Ising chain of seven spins with a uniform cavity mode

With Pauli matrices X, Y, Z, and no cut-off on the quanta, whose energy is the unit,
H = h + a†a + gV(a + a†), g = 0.2,
h = X₁ + X₂ + X₃ + X₄ + X₅ + X₆ + X₇ + 0.5(Z₁Z₂ + Z₂Z₃ + Z₃Z₄ + Z₄Z₅ + Z₅Z₆ + Z₆Z₇),
V = X₁ + X₂ + X₃ + X₄ + X₅ + X₆ + X₇.
Enclose the lowest energy E.

Bounds are rounded outwards (lower ones down, upper ones up). Gaps come from the printed numbers.

h has the lowest level −7.379. With |A|² = A†A, dropping |a + gV|² leaves h − 0.04V² ≥ −9.231, where
V² = 7 + 2(X₁X₂ + X₁X₃ + X₁X₄ + X₁X₅ + X₁X₆ + X₁X₇ + X₂X₃ + X₂X₄ + X₂X₅ + X₂X₆ + X₂X₇ + X₃X₄ + X₃X₅ + X₃X₆ + X₃X₇ + X₄X₅ + X₄X₆ + X₄X₇ + X₅X₆ + X₅X₇ + X₆X₇).
The bound ignores the commutators
C = [h, V] = i(Y₁Z₂ + Z₁Y₂ + Y₂Z₃ + Z₂Y₃ + Y₃Z₄ + Z₃Y₄ + Y₄Z₅ + Z₄Y₅ + Y₅Z₆ + Z₅Y₆ + Y₆Z₇ + Z₆Y₇),
D = [V, C] = 4(Y₁Y₂ − Z₁Z₂ + Y₂Y₃ − Z₂Z₃ + Y₃Y₄ − Z₃Z₄ + Y₄Y₅ − Z₄Z₅ + Y₅Y₆ − Z₅Z₆ + Y₆Y₇ − Z₆Z₇),
C†C = 12 + 2(X₁X₂ + Y₁Y₃ + Z₁Z₃ + X₂X₃ + Y₂Y₄ + Z₂Z₄ + X₃X₄ + Y₃Y₅ + Z₃Z₅ + X₄X₅ + Y₄Y₆ + Z₄Z₆ + X₅X₆ + Y₅Y₇ + Z₅Z₇ + X₆X₇) + 2(Y₁Z₂Y₃Z₄ + Y₁Z₂Z₃Y₄ + Z₁Y₂Y₃Z₄ + Z₁Y₂Z₃Y₄ + Y₁Z₂Y₄Z₅ + Y₁Z₂Z₄Y₅ + Z₁Y₂Y₄Z₅ + Z₁Y₂Z₄Y₅ + Y₁Z₂Y₅Z₆ + Y₁Z₂Z₅Y₆ + Z₁Y₂Y₅Z₆ + Z₁Y₂Z₅Y₆ + Y₁Z₂Y₆Z₇ + Y₁Z₂Z₆Y₇ + Z₁Y₂Y₆Z₇ + Z₁Y₂Z₆Y₇ + Y₂Z₃Y₄Z₅ + Y₂Z₃Z₄Y₅ + Z₂Y₃Y₄Z₅ + Z₂Y₃Z₄Y₅ + Y₂Z₃Y₅Z₆ + Y₂Z₃Z₅Y₆ + Z₂Y₃Y₅Z₆ + Z₂Y₃Z₅Y₆ + Y₂Z₃Y₆Z₇ + Y₂Z₃Z₆Y₇ + Z₂Y₃Y₆Z₇ + Z₂Y₃Z₆Y₇ + Y₃Z₄Y₅Z₆ + Y₃Z₄Z₅Y₆ + Z₃Y₄Y₅Z₆ + Z₃Y₄Z₅Y₆ + Y₃Z₄Y₆Z₇ + Y₃Z₄Z₆Y₇ + Z₃Y₄Y₆Z₇ + Z₃Y₄Z₆Y₇ + Y₄Z₅Y₆Z₇ + Y₄Z₅Z₆Y₇ + Z₄Y₅Y₆Z₇ + Z₄Y₅Z₆Y₇).

Eigenstates have ⟨[H, Va]⟩ = ⟨(C − V)a − gV²⟩ = 0. Adding cg times this and its adjoint turns the square into |a + g(1 − c)V − gcC|², and leaves h − g²[(1 + c²)V² − c(1 − c)D + c²C†C]. Its lowest level, a lower bound on E for any c, is at least −9.225 at c = 0.02, −9.224 at 0.03, −9.222 at 0.05, −9.229 at 0.1 and −9.253 at 0.15 (near the best of eleven values tried, 50 ms in all). For c = 0.05 the operator is
h − 0.0401V² + 0.0019D − 0.0001C†C.

The adiabatic bound works with the coordinate q = (a + a†)/2 instead. The zero-point energy of an oscillator of frequency κ gives a†a ≥ (1 − κ²)q² − (1 − κ)/2, and what is left can be minimized at each q. The lowest level of h + 0.4qV is concave in q, so it lies above its chords, and its slope is at most 2.8 in size. At q = −1.6, −1.4, …, 1.6 it is at least −3.633, −3.98, −4.391, −4.845, −5.325, −5.823, −6.334, −6.853, −7.38, −7.911, −8.446, −8.985, −9.526, −10.07, −10.615, −11.162, −11.71. With κ = 0.15 the worst piece is −7.326 − 2.74q + 0.9775q² − 0.425, at q ≈ 1.402, so E ≥ −9.672. A finer and wider grid gives −9.671 at κ = 0.15, and a coherent state at q = 1.35 gives E ≤ −9.202.

Ritz gives −8.305 with 1 quantum, −8.755 with 2, −9.113 with 4 and −9.20526 with 8. From below, E ≥ x if every 128×128 pivot Fₙ = h + n − x − (n + 1)g²VFₙ₊₁⁻¹V is positive, where a completed square shows Fₙ ≥ n/2 for large n. With that and Ritz at 24 quanta, E is in [−9.2061303, −9.2061302] (0.4 s). Relative to the shift from h's level (≈ 1.83) the gaps are 1.4% (square), 0.87% (commutator) and 25% (adiabatic).

uncertified means | h | V² | D | C†C
lowest level at c = 0 | −7.35 | 47.05 | 8.49 | 23.84
at c = 0.05 | −7.34 | 47.17 | 8.24 | 23.86
Ritz state, with ⟨a†a⟩ ≈ 1.9 | −7.33 | 47.36 | 7.76 | 24.00

As g varies, with the lower bounds on the left:
g | square | commutator (c) | adiabatic (κ) | E | coherent state
0.05 | −7.493 | −7.492 (0.05) | −7.745 (0.65) | [−7.490, −7.489] | −7.488
0.1 | −7.835 | −7.832 (0.05) | −8.209 (0.4) | [−7.825, −7.824] | −7.822
0.15 | −8.412 | −8.406 (0.05) | −8.834 (0.2) | [−8.394, −8.393] | −8.390
0.2 | −9.231 | −9.222 (0.05) | −9.671 (0.15) | [−9.207, −9.206] | −9.202
0.3 | −11.609 | −11.599 (0.03) | −12.063 (0.05) | [−11.580, −11.579] | −11.576
0.4 | −14.985 | −14.975 (0.03) | −15.451 (0.05) | [−14.958, −14.957] | −14.955